Temple's bound by hand for the lowest S level of charges −3, −1, +12 with masses 4, 1, 36

Particles 1, 2 and 3 have charges −3, −1, +12 and masses 4, 1, 36, and move in continuous space. With ħ = 1,
H = p₁²/8 + p₂²/2 + p₃²/72 − 36/r₁ − 12/r₂ + 3/r₁₂,
where r₁ and r₂ are measured from particle 3 and p₃ = −p₁ − p₂.
The S sector has L = 0 and even parity. Its continuum starts at E∞ = −2332.8, the 1s energy of the pair (1, 3), whose reduced mass is 3.6. Enclose its lowest level E₁ with a single exponential, relative to the binding energy B = E∞ − E₁.

Bounds are rounded outwards (lower ones down, upper ones up). Gaps and the final percentages come from the printed numbers.

Removing the recoil. Particle 3's kinetic energy and a share of particle 1's attraction form a hydrogenic problem, so p₃²/72 − 3.6/r₁ ≥ −36 × 3.6²/2. That leaves an atom with a fixed centre:
H ≥ H′ = p₁²/8 + p₂²/2 − 32.4/r₁ − 12/r₂ + 3/r₁₂ − 233.28

The next level. Removing the positive term 3/r₁₂ lowers the first levels to −2404.8 (1s1s), −2350.8 (1s2s) and −2340.8 (1s3s). On 1s1s and 1s2s, r₁₂ has the matrix D ≈ [0.1257, −0.04641; −0.04641, 0.5002], and by Cauchy–Schwarz 1/r₁₂ is at least the operator that is D⁻¹ on them and 0 elsewhere (Bazley's projection). Adding 3D⁻¹ to their energies gives [−2380.09, 2.29; 2.29, −2344.59], with eigenvalues −2380.24 and −2344.44. 1s3s and the higher states stay put, so, rounding down, E₂ ≥ −2344.5. With no level in between, (H − E₁)(H + 2344.5) ≥ 0, which is Temple's E₁ ≥ ⟨H⟩ − σ²/(−2344.5 − ⟨H⟩) for a state with ⟨H⟩ < −2344.5 and variance σ².

An uncorrelated function. Take φ = exp(−129.5r₁ − 8.5r₂), with θᵢ the angle at particle i:
Hφ/φ ≈ −2366.330 − 1/(36r₁) − 235/(72r₂) + 3/r₁₂ − 30.576 cos θ₃.
Here ⟨1/r₁⟩ = 129.5, ⟨1/r₂⟩ = 8.5, ⟨1/r₁₂⟩ ≈ 8.4375 and ⟨cos θ₃⟩ = 0, so ⟨H⟩ ≈ −2366.330 − 3.597 − 27.743 + 25.313 = −2372.357, which rounds up to −2372.35. Also ⟨1/r₁₂²⟩ ≈ 139.51, ⟨1/r₁²⟩ = 33540.5, ⟨1/(r₁r₁₂)⟩ ≈ 1096.6, ⟨1/r₂²⟩ = 144.5, ⟨1/(r₂r₁₂)⟩ ≈ 131.42, ⟨cos² θ₃⟩ = 1/3 and ⟨cos θ₃/r₁₂⟩ ≈ 0.46104. The covariances of 1/r₁, 1/r₂, 1/r₁₂ and cos θ₃ are
[16770, 0, 3.944, 0; 0, 72.25, 59.70, 0; 3.944, 59.70, 68.32, 0.4610; 0, 0, 0.4610, 0.3333].
Weighted by the coefficients in Hφ/φ, the diagonal gives 12.9 + 769.7 + 614.9 + 311.6 and the cross terms −1254.4, so σ² ≈ 454.7. Subtracting 454.7/27.85 gives −2388.68 ≤ E₁ ≤ −2372.35.

A correlated function. Take φ = exp(−129.5r₁ − 8r₂ − 0.55r₁₂):
Hφ/φ ≈ −2362.279 − 1/(36r₁) − 34/(9r₂) + 3.6875/r₁₂ − 17.806 cos θ₁ − 4.4 cos θ₂ − (259/9) cos θ₃.
Here ⟨1/r₁⟩ ≈ 129.53, ⟨1/r₂⟩ ≈ 8.5459, ⟨1/r₁₂⟩ ≈ 8.4905, ⟨cos θ₁⟩ ≈ 0.061317, ⟨cos θ₂⟩ ≈ 0.99257 and ⟨cos θ₃⟩ ≈ 0.0042155, so ⟨H⟩ ≈ −2362.279 − 3.598 − 32.285 + 31.309 − 1.092 − 4.367 − 0.121 = −2372.433, which rounds up to −2372.43. The covariances of 1/r₁, 1/r₂, 1/r₁₂, cos θ₁, cos θ₂ and cos θ₃ are
[16800, 0.256, 3.73, −2.63, 0.466, −0.181; 0.256, 72.8, 60.3, 0.466, −0.178, −7.56e-4; 3.73, 60.3, 69.3, −0.0106, −0.172, 0.466; −2.63, 0.466, −0.0106, 0.333, −0.00133, −0.329; 0.466, −0.178, −0.172, −0.00133, 0.00142, −0.00137; −0.181, −7.56e-4, 0.466, −0.329, −0.00137, 0.333].
Weighted by the coefficients in Hφ/φ, the diagonal gives 13 + 1039 + 942 + 106 + 0.03 + 276 and the cross terms −2057, so σ² ≈ 319. Subtracting 319/27.93 gives −2383.86 ≤ E₁ ≤ −2372.43.

For scale, a separate calculation with 111 Hylleraas terms gives −2372.5033 ≤ E₁ ≤ −2372.5008, whose upper end gives B ≈ 39.7. These are several choices of exp(−αr₁ − βr₂ + γr₁₂), some tuned on a coarse grid:
choice | α, β, γ | E₁ ≤ | σ² | E₁ ≥ | gap/B
hydrogenic | 129.6, 11.6756…, 0 | −2368.28 | 1507 | −2431.7 | 1.6
tuned for ⟨H⟩ at γ = 0 | 129.5, 9, 0 | −2372.394 | 468.23 | −2389.19 | 0.42
tuned for Temple at γ = 0 | 129.5, 8.5, 0 | −2372.35 | 454.7 | −2388.68 | 0.41
tuned for ⟨H⟩ | 129.5, 8.5, −0.4 | −2372.463 | 328.25 | −2384.21 | 0.30
tuned for Temple | 129.5, 8, −0.55 | −2372.43 | 319 | −2383.86 | 0.29
exact cusps | 129.6, 11.6756…, 2.4 | −2370.95 | 4730 | −2550 | 4.5

One more term, ψ = (1 + t f) exp(−129.5r₁ − 8r₂ − 0.55r₁₂), with t chosen for the lower bound:
f | t | E₁ ≤ | σ² | E₁ ≥ | gap/B
r₁₂² | −0.4 | −2372.46 | 308.2 | −2383.49 | 0.28
r₁r₂ cos θ₃ | 1 | −2372.439 | 299 | −2383.15 | 0.27
(r₁ − r₂)² | 0.27 | −2372.40 | 304.7 | −2383.33 | 0.28
r₁ | −0.087 | −2372.43 | 309.2 | −2383.51 | 0.28
r₂² | 9.4 | −2368.28 | 294 | −2380.65 | 0.31
The table leaves out f = r₁₂, r₁r₂, r₂ and (r₁₂ − r₂), each of which removes under 3% of the lower bound's error. For f = r₂², in Lehmann's form, E₁ ≥ −2344.5 + ‖(H + 2344.5)ψ‖²/⟨ψ|H + 2344.5|ψ⟩ ≈ −2344.5 − (1099.24 + 60.3300t + 2.00113t²)/(27.9336 + 2.19909t + 0.0270996t²), which at t = 9.4 is at least −2380.65.

Measured from −2372.5008, that function's upper bound is 11% of B higher and its lower bound 21% lower, against 81% without repulsion. Bazley's small matrix itself gives E₁ ≥ −2380.3, which is 20% lower, and so beats every Temple bound from these one- and two-term functions.